Rotating before bounding: an Ising model with Dzyaloshinskii–Moriya terms on a triangle

Each site has a spin ½ with Pauli matrices X, Y, Z, and a string is a product of these. Enclose the lowest eigenvalue E₀ of
  (a) H = −2Z₁Z₂ − 2Z₁Z₃ − 2Z₂Z₃ + X₁Z₂ − Z₁X₂ + X₁Z₃ − Z₁X₃ + X₂Z₃ − Z₂X₃
  (b) H = −3Z₁Z₂ − 3Z₁Z₃ − 3Z₂Z₃ + X₁Z₂ − Z₁X₂ + X₁Z₃ − Z₁X₃ + X₂Z₃ − Z₂X₃

Bounds, including intermediate ones, are rounded outwards (lower ones down, upper ones up). Percentages come from the rounded numbers as printed.

(a) A sum Σ aP of mutually anticommuting strings squares to Σ a², so it is at least −√(Σ a²). Splitting the terms into such groups,
  X₁Z₂ − 2Z₁Z₂ ≥ −√(1 + 4) = −√5
  −Z₁X₃ + X₂Z₃ − 2Z₂Z₃ ≥ −√(1 + 1 + 4) = −√6
  −Z₂X₃ + X₁Z₃ − 2Z₁Z₃ ≥ −√(1 + 1 + 4) = −√6
  −Z₁X₂ ≥ −1
and E₀ ≥ −1 − √5 − 2√6 ≥ −8.1351.

A unitary U = exp(iθG/2) keeps the spectrum but changes this bound, so G and θ can be chosen to improve it. A string P that anticommutes with G becomes U†PU = cP + i·sPG, where c = cos θ and s = sin θ. G = Y₂ with c = 0.6, s = 0.8 sends
  −2Z₁Z₂ → −1.2Z₁Z₂ − 1.6Z₁X₂, −2Z₂Z₃ → −1.2Z₂Z₃ − 1.6X₂Z₃, X₁Z₂ → 0.6X₁Z₂ + 0.8X₁X₂, −Z₁X₂ → −0.6Z₁X₂ + 0.8Z₁Z₂, X₂Z₃ → 0.6X₂Z₃ − 0.8Z₂Z₃, −Z₂X₃ → −0.6Z₂X₃ − 0.8X₂X₃
and gives H′ = −0.4Z₁Z₂ − 2.2Z₁X₂ − 2Z₁Z₃ − 2Z₂Z₃ − X₂Z₃ + 0.6X₁Z₂ + 0.8X₁X₂ + X₁Z₃ − Z₁X₃ − 0.6Z₂X₃ − 0.8X₂X₃.

Grouping again,
  0.8X₁X₂ − 2.2Z₁X₂ − 0.6Z₂X₃ − 2Z₂Z₃ ≥ −3.137
  0.6X₁Z₂ − Z₁X₃ − X₂Z₃ ≥ −1.537
  −0.4Z₁Z₂ ≥ −0.4
  −0.8X₂X₃ + X₁Z₃ − 2Z₁Z₃ ≥ −2.375
so E₀ ≥ −7.449.

For an upper bound, use the original H and take the state (unnormalized, with Z = 1 on ↑):
  4|↑↑↑⟩ + |↑↑↓⟩ − |↓↑↑⟩ on sites 1, 2 and 3, with ⟨X₁Z₂⟩ = ⟨X₁Z₃⟩ = −4/9, ⟨Z₁X₂⟩ = ⟨X₂Z₃⟩ = 0, ⟨Z₁Z₂⟩ = ⟨Z₂Z₃⟩ = 8/9, ⟨Z₁X₃⟩ = ⟨Z₂X₃⟩ = 4/9, ⟨Z₁Z₃⟩ = 7/9
This gives ⟨H⟩ = −2·(8/9) − 2·(7/9) − 2·(8/9) − 4/9 − 4/9 − 4/9 − 4/9 = −62/9 ≤ −6.8888.

Hence −7.449 ≤ E₀ ≤ −6.8888, a gap of 8.1% of the trial energy's depth below the spectrum's mean (at 0). Numerically (uncertified) E₀ ≈ −6.9418, so the lower bound has 91% of the slack.

(b) Grouping the terms,
  X₁Z₂ − 3Z₁Z₂ ≥ −√(1 + 9) = −√10
  −Z₁X₃ + X₂Z₃ − 3Z₂Z₃ ≥ −√(1 + 1 + 9) = −√11
  −Z₂X₃ + X₁Z₃ − 3Z₁Z₃ ≥ −√(1 + 1 + 9) = −√11
  −Z₁X₂ ≥ −1
and E₀ ≥ −1 − √10 − 2√11 ≥ −10.7956.

G = Y₂ with c = 0.96, s = −0.28 sends
  −3Z₁Z₂ → −2.88Z₁Z₂ + 0.84Z₁X₂, −3Z₂Z₃ → −2.88Z₂Z₃ + 0.84X₂Z₃, X₁Z₂ → 0.96X₁Z₂ − 0.28X₁X₂, −Z₁X₂ → −0.96Z₁X₂ − 0.28Z₁Z₂, X₂Z₃ → 0.96X₂Z₃ + 0.28Z₂Z₃, −Z₂X₃ → −0.96Z₂X₃ + 0.28X₂X₃
and gives H′ = −3.16Z₁Z₂ − 0.12Z₁X₂ − 3Z₁Z₃ − 2.6Z₂Z₃ + 1.8X₂Z₃ + 0.96X₁Z₂ − 0.28X₁X₂ + X₁Z₃ − Z₁X₃ − 0.96Z₂X₃ + 0.28X₂X₃.

Grouping again,
  −0.28X₁X₂ − Z₁X₃ − 2.6Z₂Z₃ ≥ −2.8
  −0.12Z₁X₂ ≥ −0.12
  0.96X₁Z₂ − 3.16Z₁Z₂ + 0.28X₂X₃ + 1.8X₂Z₃ ≥ −3.772
  −0.96Z₂X₃ + X₁Z₃ − 3Z₁Z₃ ≥ −3.305
so E₀ ≥ −9.997.

For an upper bound, use the original H and take the state:
  6|↑↑↑⟩ + |↑↑↓⟩ − |↓↑↑⟩ on sites 1, 2 and 3, with ⟨X₁Z₂⟩ = ⟨X₁Z₃⟩ = −6/19, ⟨Z₁X₂⟩ = ⟨X₂Z₃⟩ = 0, ⟨Z₁Z₂⟩ = ⟨Z₂Z₃⟩ = 18/19, ⟨Z₁X₃⟩ = ⟨Z₂X₃⟩ = 6/19, ⟨Z₁Z₃⟩ = 17/19
This gives ⟨H⟩ = −3·(18/19) − 3·(17/19) − 3·(18/19) − 6/19 − 6/19 − 6/19 − 6/19 = −183/19 ≤ −9.6315.

Hence −9.997 ≤ E₀ ≤ −9.6315, a gap of 3.8% of the trial energy's depth below the spectrum's mean (at 0). Numerically E₀ ≈ −9.6487, so the lower bound has 95% of the slack.